An off-centre donor in a parabolic well and a parallel magnetic field

The confinement has ω_x = 0.25, and B = 0.25 lies along z. In effective atomic units and without spin, H = ½(p + A)² + 0.03125(x − 2)² − 1/r, with A = (0, 0.25x, 0). Enclose E, the second level with even parity under z → −z, in the 3D continuum.

Bounds, including intermediate ones, are rounded outwards (lower ones down, upper ones up), and each ε up to which W ≥ 0 is proved is rounded down. Gaps and percentages come from the printed numbers.

Expanded, H = H₀ − 1/r with H₀ = ½p² + 0.0625x² − 0.125x + 0.25x p_y + 0.125. Its normal modes have Ω⁴ − 0.125Ω² = 0, or Ω = 0 and 0.3536, and motion along z is free. So its spectrum in the sector starts at E₀ ≈ 0.1768.

Giving 0.16p² to the attraction puts its level n = 2 at −0.125/0.32. Then H₀ − 0.16p² has Ω⁴ − 0.085Ω² = 0, or Ω = 0 and 0.2915; and a classical minimum of −1/9, so it's at least 0.0346. Together, E ≥ −0.3561.

To prove E ≥ ε, show that H − ε has at most one negative eigenvalue. For a share t of the kinetic energy, write H − ε = [t(p² + λ²)/2 − 1/r] + W. The bracket is diagonal in the Sturmians, which are Coulomb functions with the common exponent λ and ⟨1/r⟩ = 1. Its entries are tλn − 1, with n = radial nodes + ℓ + 1, so only the first few are negative. If W ≥ 0, then W ≥ WP(PWP)⁻¹PW for any projector P (Aronszajn), and with P on a few Sturmians that leaves a finite matrix.

Now P takes all Sturmians with n ≤ N. The upper bound is Rayleigh–Ritz's in the same shells, with its own λ, and both are checked in interval arithmetic.
N | functions | λ | t | lower | upper | gap/binding | seconds, given λ
2 | 4 | 1.3 | 0.28 | −0.17 | 0.13 | 1.4 | 0.04
3 | 10 | 1.3 | 0.234 | −0.100 | 0.047 | 0.69 | 0.05
5 | 35 | 1.3 | 0.203 | −0.058 | −0.014 | 0.21 | 0.05
7 | 84 | 1.5 | 0.158 | −0.0456 | −0.0315 | 0.066 | 0.2
10 | 220 | 1.5 | 0.154 | −0.0392 | −0.03645 | 0.013 | 0.7
14 | 560 | 1.5 | 0.15 | −0.03745 | −0.03715 | 0.0014 | 3
With E₀ ≈ 0.176777, the binding energy obeys 0.21392 ≤ E₀ − E ≤ 0.21423, and relative gaps use its lower end. The earlier lower bound falls short of the best upper one by 149% (shared kinetic energy). For a host like InP (mass 0.08, permittivity 12.5) the energy unit is 13.9 meV, so this level lies about 2.97 meV below E₀ at 2.41 T.

Keeping only the lowest angular momenta, at N = 10 and the same λ, with t searched afresh:
max ℓ | its weight in ψ at N = 14 (uncertified) | lower | upper
0 | 0.0485 | −0.38 | 0.37
1 | 0.4908 | −0.16 | 0.09
2 | 0.2752 | −0.099 | 0.019
3 | 0.1307 | −0.059 | −0.016
4 | 0.0370 | −0.053 | −0.0279

At N = 10 and λ = 1.5, a small t leaves more Sturmians with tλn < 1, and a large t makes W ≥ 0 fail sooner:
t | 1/(tλ) | W ≥ 0 is proved up to ε = | lower
0.02 | 33.3 | 0.1498 | none found
0.04 | 16.7 | 0.1227 | none found
0.08 | 8.33 | 0.0676 | −0.060
0.154 | 4.33 | −0.0385 | −0.0392
0.3 | 2.22 | −0.2834 | −0.284

The best Ritz function's moments (uncertified) are ⟨1/r⟩ ≈ 0.348, ⟨x²⟩ ≈ 5.05, ⟨y²⟩ ≈ 6.47, ⟨z²⟩ ≈ 4.64, ⟨x⟩ ≈ 1.71 and ⟨L_z⟩ ≈ −1.12.

Other levels, bounded the same way:
sector | level | lower | upper | level − E ≥ | ≤
odd in z | 1 | 0.0194 | 0.0217 | 0.0565 | 0.0592
even in z | 1 | −0.35517 | −0.35516 | −0.31802 | −0.31771

Varying the offset, which leaves E₀ the same:
offset | binding at least | at most
0.2 | 0.23097 | 0.23119
1.2 | 0.22505 | 0.22542
2 | 0.21392 | 0.21423
2.6 | 0.2010 | 0.2030